A quantum dot of 14 unit cubes in three layers

Layer 1:
· · · ·
· · A B
C D E ·
· · F ·

Layer 2:
· G · ·
H I J ·
K L M ·
· · · ·

Layer 3:
· · · ·
· · · ·
N · · ·
· · · ·

Layers are stacked along z, with x to the right and y up the page. Bound the lowest eigenvalue λ of the continuum −∇² in the union of A to N, with ψ = 0 on its surface. How is the kinetic energy shared between the directions?

Bounds, including the ranges in percent, are rounded outwards (lower ones down, upper ones up). Gaps and those ranges come from the printed bounds.

Enlarging the dot lowers λ, so the enclosing 4×4×3 box gives λ ≥ π²(1/16 + 1/16 + 1/9) ≥ 2.330. The ball of the same volume 14, with a radius just under 1.4952, lies lower too (Faber–Krahn), so λ ≥ π²/1.4952² ≥ 4.414. Along a wall-to-wall chord of length ℓ, the kinetic energy is at least π²/ℓ² per unit probability. Summed over the axis-parallel chords through a point, 1/ℓ² is 1/9 + 1/9 + 1/4 = 17/36 in E, K and L; 1/9 + 1/4 + 1/4 = 11/18 in A, J and M; 1/9 + 1/9 + 1 = 11/9 in C and I; 1/9 + 1/4 + 1 = 49/36 in D and H; 1/9 + 1 + 1 = 19/9 in F, G and N; 1/4 + 1 + 1 = 9/4 in B. So λ ≥ 17π²/36 ≥ 4.660.

A plane section, which costs at least its own lowest level (certified separately), can replace two of the chords. Each cube then pays for its section and for the chord normal to it.

normal | sections and their lower bounds | a cheapest cube | λ ≥
x | AEFJM 4.69; CHKN 8.10; DGIL 9.35; B 19.73 | E: 4.69 + π²/9 | 5.78
y | CDEKLMN 3.47; ABHIJ 8.51; F, G 19.73 | E: 3.47 + π²/9 | 4.56
z | GHIJKLM 3.26; ABCDEF 7.62; N 19.73 | K: 3.26 + π²/9 | 4.35

The inscribed 3×1×2 box CDEKLM gives λ ≤ 49π²/36 ≤ 13.44. A better trial state mixes the normalized ground states of four boxes, each extended by zero: u₁ on CDEKLM (3×1×2, level 13.44), u₂ on HIJKLM (3×2×1, level 13.44), u₃ on AEJM (1×2×2, level 14.81) and u₄ on CKN (1×1×3, level 20.84). Where they overlap, (∫uᵢuⱼ, ∫∇uᵢ·∇uⱼ) is (0.360, 2.18) for u₁u₂; (0.214, 1.30) for u₁u₃ and u₂u₃; (0.290, 3.51) for u₁u₄; (0.153, 0.718) for u₂u₄. These are rounded to the safe side, and ψ = 10u₁ + 10u₂ + 6u₃ + u₄ has ∫ψ² ≥ 369.22 and ∫|∇ψ|² ≤ 4074.56, so λ ≤ 11.04.

Hersch's method gives each shared face its own number p, and adds p∫ψ² over that face to the energy on one side and −p∫ψ² on the other, which changes nothing in total. Each cube then separates into intervals with these Robin coefficients at their ends (∞ at walls), and λ is at least the lowest cube's level. The table gives each interval's two coefficients and its ground state, with rounded constants and coordinates measured within the cube, and adds up the exact levels, each rounded down.

cube | x ends: ground state | y | z | level ≥
A | (∞, 3.3): sin(2.49x) | (−0.5, ∞): sin(1.17(1−y)) | (∞, −0.6): sin(1.05z) | 6.22 + 1.35 + 1.10 = 8.67
B | (−3.3, ∞): sinh(3.29(1−x)) | (∞, ∞): sin(πy) | (∞, ∞): sin(πz) | −10.83 + 9.86 + 9.86 = 8.89
C | (∞, −0.9): sin(0.542x) | (∞, ∞): sin(πy) | (∞, −1.4): sinh(1.14z) | 0.29 + 9.86 − 1.31 = 8.84
D | (0.9, −0.9): exp(0.9x) | (∞, ∞): sin(πy) | (∞, −1.1): sinh(0.553z) | −0.81 + 9.86 − 0.31 = 8.74
E | (0.9, ∞): sin(1.99(1−x)) | (3.3, 0.5): sin(1.48y + 0.42) | (∞, 0): sin(πz/2) | 3.97 + 2.18 + 2.46 = 8.61
F | (∞, ∞): sin(πx) | (∞, −3.3): sinh(3.29y) | (∞, ∞): sin(πz) | 9.86 − 10.83 + 9.86 = 8.89
G | (∞, ∞): sin(πx) | (−3.3, ∞): sinh(3.29(1−y)) | (∞, ∞): sin(πz) | 9.86 − 10.83 + 9.86 = 8.89
H | (∞, −0.8): sin(0.759x) | (−1.5, ∞): sinh(1.29(1−y)) | (∞, ∞): sin(πz) | 0.57 − 1.66 + 9.86 = 8.77
I | (0.8, −0.6): sinh(0.513x + 0.76) | (−1.1, 3.3): sinh(0.918(1−y) + 0.29) | (∞, ∞): sin(πz) | −0.27 − 0.85 + 9.86 = 8.74
J | (0.6, ∞): sin(1.88(1−x)) | (−0.4, ∞): sin(1.26(1−y)) | (0.6, ∞): sin(1.88(1−z)) | 3.53 + 1.59 + 3.53 = 8.65
K | (∞, −0.7): sin(0.921x) | (∞, 1.5): sin(2.17y) | (1.4, 3.3): sin(1.76(1−z) + 0.49) | 0.84 + 4.72 + 3.08 = 8.64
L | (0.7, −0.3): sin(0.409x + 0.53) | (∞, 1.1): sin(2.06y) | (1.1, ∞): sin(2.06(1−z)) | 0.16 + 4.24 + 4.24 = 8.64
M | (0.3, ∞): sin(1.74(1−x)) | (∞, 0.4): sin(1.79y) | (0, ∞): cos(πz/2) | 3.03 + 3.20 + 2.46 = 8.69
N | (∞, ∞): sin(πx) | (∞, ∞): sin(πy) | (−3.3, ∞): sinh(3.29(1−z)) | 9.86 + 9.86 − 10.83 = 8.89

Hence λ ≥ 8.61, set by E, which beats the planes' 5.78. Subdividing tightens this. Each row below uses the optimal p on its grid for the lower bound, and Rayleigh–Ritz with piecewise triquadratic functions for the upper one. Graded parts grow as 1:3:5 from both ends.

parts per side | numbers p | functions | lower | upper | gap/upper | time
1 | 18 | 37 | 8.69 | 10.10 | 14% | 10 ms
2 equal | 240 | 555 | 9.03 | 9.86 | 8.4% | 40 ms
4 equal | 2304 | 5719 | 9.37 | 9.77 | 4.1% | 0.4 s
4 graded | 2304 | 5719 | 9.47 | 9.74 | 2.8% | 0.4 s
6 graded | 8208 | 20867 | 9.58 | 9.73 | 1.5% | 3.7 s

Let T be the ground state's kinetic energy along one axis. Multiplying that term by t is the same as dividing lengths along the axis by √t, and the new level is at most 9.73 + (t − 1)T.

axis | t | lower | upper | hence
x | 0.64 | 8.48 | 8.71 | T ≤ 3.48
x | 1.44 | 10.24 | 10.51 | T ≥ 1.15
y | 0.64 | 7.95 | 8.16 | T ≤ 4.95
y | 1.44 | 10.85 | 11.16 | T ≥ 2.54
z | 0.64 | 7.88 | 8.09 | T ≤ 5.14
z | 1.44 | 10.96 | 11.26 | T ≥ 2.79

With 9.58 ≤ λ ≤ 9.73, T is 11% to 37% of λ along x (the best trial state has 21.9%), 26% to 52% of λ along y (the best trial state has 38.1%) and 28% to 54% of λ along z (the best trial state has 40.0%).